Binary alloy on the ABC-stacked triangular lattice, with V₁, V₂, V₃, V₄ and V₅

The infinite ABC-stacked triangular lattice consists of the integer points (x, y, z) with x − y ≡ z mod 3, with metric R² = x² + xy + y² + 4z². Each site has an occupation n = 0 or 1, and H = Σ V nᵢnⱼ, counting each pair once, with couplings labelled by symmetry class. A solute atom has n = 1, and a host atom n = 0.

class | R² | example | pairs per site
1 | 3 | (0,0,0) to (1,1,0) | 3
2 | 5 | (0,0,0) to (1,0,1) | 3
3 | 8 | (0,0,0) to (0,2,1) | 3
4 | 9 | (0,0,0) to (3,0,0) | 3
5 | 11 | (0,0,0) to (2,1,1) | 6

Bound the least energy per site E₀ at each concentration θ from 0 to 1/4, for (V₁, V₂, V₃, V₄, V₅) = (5, 3, 2, 1, 1).

With spatial averages θ = ⟨n⟩ and P = ⟨nᵢnⱼ⟩, the energy per site is E = 3V₁P₁ + 3V₂P₂ + 3V₃P₃ + 3V₄P₄ + 6V₅P₅. An inequality that holds in every state of a small cluster can be averaged over all the cluster's symmetry images. That makes it a linear constraint on these moments in any configuration, periodic or not. Below, a, b, c, … are the values on a cluster's sites, in order, and brackets give the classes of their pairs. Coexisting domains of two structures attain the chord between their points (θ, E). Kanamori's method proves a chord to be E₀ by writing E minus the chord as a sum of nonnegative terms.

For (5, 3, 2, 1, 1), E = 15P₁ + 9P₂ + 6P₃ + 3P₄ + 6P₅. A search of periodic cells suggests these structures, with moments (θ, P₁, P₂, P₃, P₄, P₅):
I: the pure host; (0, 0, 0, 0, 0, 0); E = 0
II: solute atoms only at (0,0,0), with periods (4,−2,0), (2,2,0), (2,0,2) (8-site cell, space group R-3m); (1/8, 0, 0, 0, 0, 0); E = 0
III: solute atoms only where 3x + 2y − z ≡ 0, 2 mod 10 (10-site cell, space group P-1); (1/5, 0, 1/15, 0, 0, 1/60); E = 7/10
IV: solute atoms only at (0,0,0), with periods (1,0,1), (3,−2,−1), (1,2,−1) (4-site cell, space group C2/m); (1/4, 0, 1/12, 0, 0, 1/12); E = 5/4

Chord I–II is exact, as E = 15P₁ + 9P₂ + 6P₃ + 3P₄ + 6P₅ ≥ 0.
On the 8-site cluster a (0,0,0), b (1,1,0), c (−1,2,0), d (0,3,0), e (1,0,1), f (−1,1,1), g (2,1,1), k (0,2,1), add these lines, whose means follow the arrows:
  −(a + b + c + d + e + f + g + k) → −8θ
  ab + ac + bc + bd + cd + ef + eg + ek + fk + gk → 10P₁
  ae + af + be + bg + bk + cf + ck + dk → 8P₂
  ak + bf + ce + dg → 4P₃
  ad + fg → 2P₄
  ag + cg + de + df → 4P₅
Over 2⁸ states the least sum is −1, so L₁ = 1 − 8θ + 10P₁ + 8P₂ + 4P₃ + 2P₄ + 4P₅ ≥ 0.
On the 16-site cluster a (2,−1,0), b (0,0,0), c (3,0,0), d (1,1,0), e (−1,2,0), f (2,2,0), g (0,3,0), k (3,−1,1), l (1,0,1), m (−1,1,1), o (2,1,1), p (0,2,1), r (1,3,1), s (2,0,2), t (0,1,2), u (1,2,2), add:
  4(k + m + r) − 6(a + b + c + d + e + f + g + l + o + p) → −48θ
  7(ac + be + fg) + 6(ab + ad + bd + cd + cf + de + df + dg + eg + lo + lp + op) + 3(kl + ko + lm + mp + or + pr) → 111P₁
  6(al + bl + co + dl + do + dp + ep + fo + gp) − (ak + bm + ck + em + fr + gr) − 3(ks + mt + ru) → 39P₂
  6(ao + bp + cl + el + fp + go) + 2(dk + dm + dr) → 42P₃
  6(ae + af + bc + bg + cg + ef) → 36P₄
  7(am + bk + cr + er + fk + gm) + 6(ap + bo + cp + eo + fl + gl) + 3(kt + ku + ms + mu + rs + rt) → 96P₅
  6(ag + bf + ce) − 6(km + kr + mr) → 0, in a further class 6, with R² = 12
Over 2¹⁶ states the least sum is −6, so L₂ = 2 − 16θ + 37P₁ + 13P₂ + 14P₃ + 12P₄ + 32P₅ ≥ 0.
On a cluster of 19 sites, optimized weights (not listed), checked on all 2¹⁹ states, give L₃ = 9 − 71θ + 105P₁ + 66P₂ + 39P₃ + 21P₄ + 54P₅ ≥ 0.
Chord II–III is not proved: E − ((28/3)θ − 101/86) = (155/258)L₁ + (1/129)L₂ + (8/129)L₃ + (283/129)P₁ + (46/43)P₃ + (52/129)P₄ ≥ 0 falls 1/129 short, at moments (15/86, 0, 2/43, 0, 0, 1/172) for which no structure was found.
On a (0,0,0), b (−2,1,0), c (1,1,0), d (−1,2,0), e (0,−1,1), f (1,0,1), g (0,2,1) [ab, ac, ad, bd, cd, ef, fg in class 1; ae, af, cf, cg, dg in 2; ag, be, df in 3; bc, eg in 4; bf, bg, ce, de in 5], the integer N = a+b+c+d+e+f+g has ⟨N⟩ = 7θ and ⟨N²⟩ = 7θ + 14P₁ + 10P₂ + 6P₃ + 4P₄ + 8P₅, so (N−1)(N−2) ≥ 0 gives L₄ = 1 − 7θ + 7P₁ + 5P₂ + 3P₃ + 2P₄ + 4P₅ ≥ 0.
Chord III–IV is exact, as E − (11θ − 3/2) = (1/2)L₁ + L₄ + 3P₁ + P₃ ≥ 0.

The formation energies E − 39θ are −39/8 (II), −71/10 (III) and −17/2 (IV). A linear program at fixed θ also bounds E₀, starting from the range that the one-site moment leaves each term alone (Fréchet's inequalities). The table gives its bound at the θ of II, III and IV as larger clusters are admitted, and the worst gap there, relative to the 19/16 by which IV beats a random arrangement with the same θ, which has E = 39/16.

θ | 1/8 | 1/5 | 1/4 | gap
each term alone (Fréchet) | 0 | 0 | 0 | 105%
plus L on ≤ 7 sites | 0 | 3/5 | 9/8 | 11%
plus L on ≤ 8 sites | 0 | 7/10 | 5/4 | 0
plus L on ≤ 16 sites | 0 | 7/10 | 5/4 | 0
plus L on ≤ 19 sites | 0 | 7/10 | 5/4 | 0

The searches whose results were kept took 3 s.